Closed walks for free fermions on a graph of six sites and seven bonds

Each site has one fermion mode, and the number of particles is free. Enclose the lowest eigenvalue E₀ of
  (a) H = (−c₁†c₂ + c₂†c₃ + c₃†c₄ + c₃†c₅ − c₄†c₅ + c₄†c₆ + c₅†c₆ + h.c.) + c₁†c₁ + c₂†c₂ − c₃†c₃ + c₄†c₄ + c₅†c₅ + c₆†c₆
  (b) H = (−3c₁†c₂ − 2c₂†c₃ − c₃†c₄ − c₃†c₅ − c₄†c₅ − 3c₄†c₆ − 3c₅†c₆ + h.c.)
  (c) H = (−3c₁†c₂ − 3c₂†c₃ − c₃†c₄ − c₃†c₅ − 2c₄†c₅ − c₄†c₆ − c₅†c₆ + h.c.) − c₁†c₁ + c₂†c₂ − c₃†c₃ + c₄†c₄ + c₅†c₅ − c₆†c₆

Bounds, including intermediate ones, are rounded outwards (lower ones down, upper ones up). Percentages come from the rounded numbers as printed.

(a) Let T be the one-particle matrix. Filling its negative levels gives E₀ = (tr T − S)/2, with S = tr |T|. S is bounded through the traces of powers of T, which are sums over closed walks. Here tr T = 4. Applied to each site's unit vector, T, T² and T³ give
  site 1: (1, −1, 0, 0, 0, 0), (2, −2, −1, 0, 0, 0), (4, −5, −1, −1, −1, 0)
  site 2: (−1, 1, 1, 0, 0, 0), (−2, 3, 0, 1, 1, 0), (−5, 5, 5, 0, 0, 2)
  site 3: (0, 1, −1, 1, 1, 0), (−1, 0, 4, −1, −1, 2), (−1, 5, −6, 6, 6, 0)
  site 4 (and 5, in another order): (0, 0, 1, 1, −1, 1), (0, 1, −1, 4, 0, 1), (−1, 0, 6, 4, −4, 5)
  site 6: (0, 0, 0, 1, 1, 1), (0, 0, 2, 1, 1, 3), (0, 2, 0, 5, 5, 5)
Their squared norms add up to tr T² = 2 + 3 + 4 + 2·4 + 3 = 20, tr T⁴ = 9 + 15 + 23 + 2·19 + 15 = 100 and tr T⁶ = 44 + 79 + 134 + 2·94 + 79 = 524. By Hölder's inequality, √((tr T²)³/tr T⁴) ≤ S ≤ √(n tr T²) for n sites. That is √(20³/100) ≤ S ≤ √(6·20), or 8.9442 ≤ S ≤ 10.9545.

By the rows' sums of absolute values, every level has a size x between 0 and 4. Sum over the levels a polynomial that is nonnegative there, and whose only odd power is x:
  (2x − 3)²(4 − x)(x + 7) = −4x⁴ + 139x² − 363x + 252, so S ≤ (−4·100 + 139·20 + 252·6)/363 = 3892/363 ≤ 10.7218
  (2x² − 6x + 3)²(2x² + 12x + 21) = 8x⁶ − 108x⁴ + 594x² − 648x + 189, so S ≤ (8·524 − 108·100 + 594·20 + 189·6)/648 = 3203/324 ≤ 9.8859
Finally, E₀ = (4 − S)/2.

Hence −2.9430 ≤ E₀ ≤ −2.4721, a gap of 11% of the upper bound's depth below the spectrum's mean (at 2). Numerically (uncertified) E₀ ≈ −2.8284, so the upper bound has 76% of the slack.

(b) Here tr T = 0. Applied to each site's unit vector, T, T² and T³ give
  site 1: (0, −3, 0, 0, 0, 0), (9, 0, 6, 0, 0, 0), (0, −39, 0, −6, −6, 0)
  site 2: (−3, 0, −2, 0, 0, 0), (0, 13, 0, 2, 2, 0), (−39, 0, −30, −2, −2, −12)
  site 3: (0, −2, 0, −1, −1, 0), (6, 0, 6, 1, 1, 6), (0, −30, −2, −25, −25, −6)
  site 4 (and 5): (0, 0, −1, 0, −1, −3), (0, 2, 1, 11, 10, 3), (−6, −2, −25, −20, −21, −63)
  site 6: (0, 0, 0, −3, −3, 0), (0, 0, 6, 3, 3, 18), (0, −12, −6, −63, −63, −18)
So tr T² = 9 + 13 + 6 + 2·11 + 18 = 68, tr T⁴ = 117 + 177 + 110 + 2·235 + 378 = 1252 and tr T⁶ = 1593 + 2573 + 2190 + 2·5475 + 8442 = 25748. By Hölder's inequality, √(68³/1252) ≤ S ≤ √(6·68), or 15.8475 ≤ S ≤ 20.1991.

Now x ≤ 6:
  (x − 3)²(6 − x)(x + 12) = −x⁴ + 99x² − 486x + 648, so S ≤ (−1252 + 99·68 + 648·6)/486 = 4684/243 ≤ 19.2758
  (x² − 6x + 7)²(x² + 12x + 43) = x⁶ − 51x⁴ + 1191x² − 3024x + 2107, so S ≤ (25748 − 51·1252 + 1191·68 + 2107·6)/3024 ≤ 18.3618
  x(x − 4)²(6 − x)(7x² + 98x + 400) = −7x⁶ + 524x⁴ − 16192x² + 38400x, so S ≥ (7·25748 − 524·1252 + 16192·68)/38400 ≥ 16.2823
Finally, E₀ = −S/2.

Hence −9.1809 ≤ E₀ ≤ −8.1411, a gap of 13% of the upper bound's depth below the spectrum's mean (at 0). Numerically E₀ ≈ −8.5747, so the lower bound has 58% of the slack.

(c) Here tr T = 0. Applied to each site's unit vector, T, T² and T³ give
  site 1: (−1, −3, 0, 0, 0, 0), (10, 0, 9, 0, 0, 0), (−10, −57, −9, −9, −9, 0)
  site 2: (−3, 1, −3, 0, 0, 0), (0, 19, 0, 3, 3, 0), (−57, 19, −63, −3, −3, −6)
  site 3: (0, −3, −1, −1, −1, 0), (9, 0, 12, 2, 2, 2), (−9, −63, −16, −16, −16, −6)
  site 4 (and 5): (0, 0, −1, 1, −2, −1), (0, 3, 2, 7, −2, 2), (−9, −3, −16, 7, −20, −7)
  site 6: (0, 0, 0, −1, −1, −1), (0, 0, 2, 2, 2, 3), (0, −6, −6, −7, −7, −7)
So tr T² = 10 + 19 + 12 + 2·7 + 3 = 58, tr T⁴ = 181 + 379 + 237 + 2·70 + 21 = 958 and tr T⁶ = 3592 + 7633 + 4854 + 2·844 + 219 = 17986. By Hölder's inequality, √(58³/958) ≤ S ≤ √(6·58), or 14.2711 ≤ S ≤ 18.6548.

Now x ≤ 7:
  (x − 3)²(7 − x)(x + 13) = −x⁴ + 118x² − 600x + 819, so S ≤ (−958 + 118·58 + 819·6)/600 = 18
  (x² − 6x + 7)²(x² + 12x + 43) = x⁶ − 51x⁴ + 1191x² − 3024x + 2107, so S ≤ (17986 − 51·958 + 1191·58 + 2107·6)/3024 = 454/27 ≤ 16.8149
Finally, E₀ = −S/2.

Hence −8.4075 ≤ E₀ ≤ −7.1355, a gap of 18% of the upper bound's depth below the spectrum's mean (at 0). Numerically E₀ ≈ −8.1780, so the upper bound has 82% of the slack.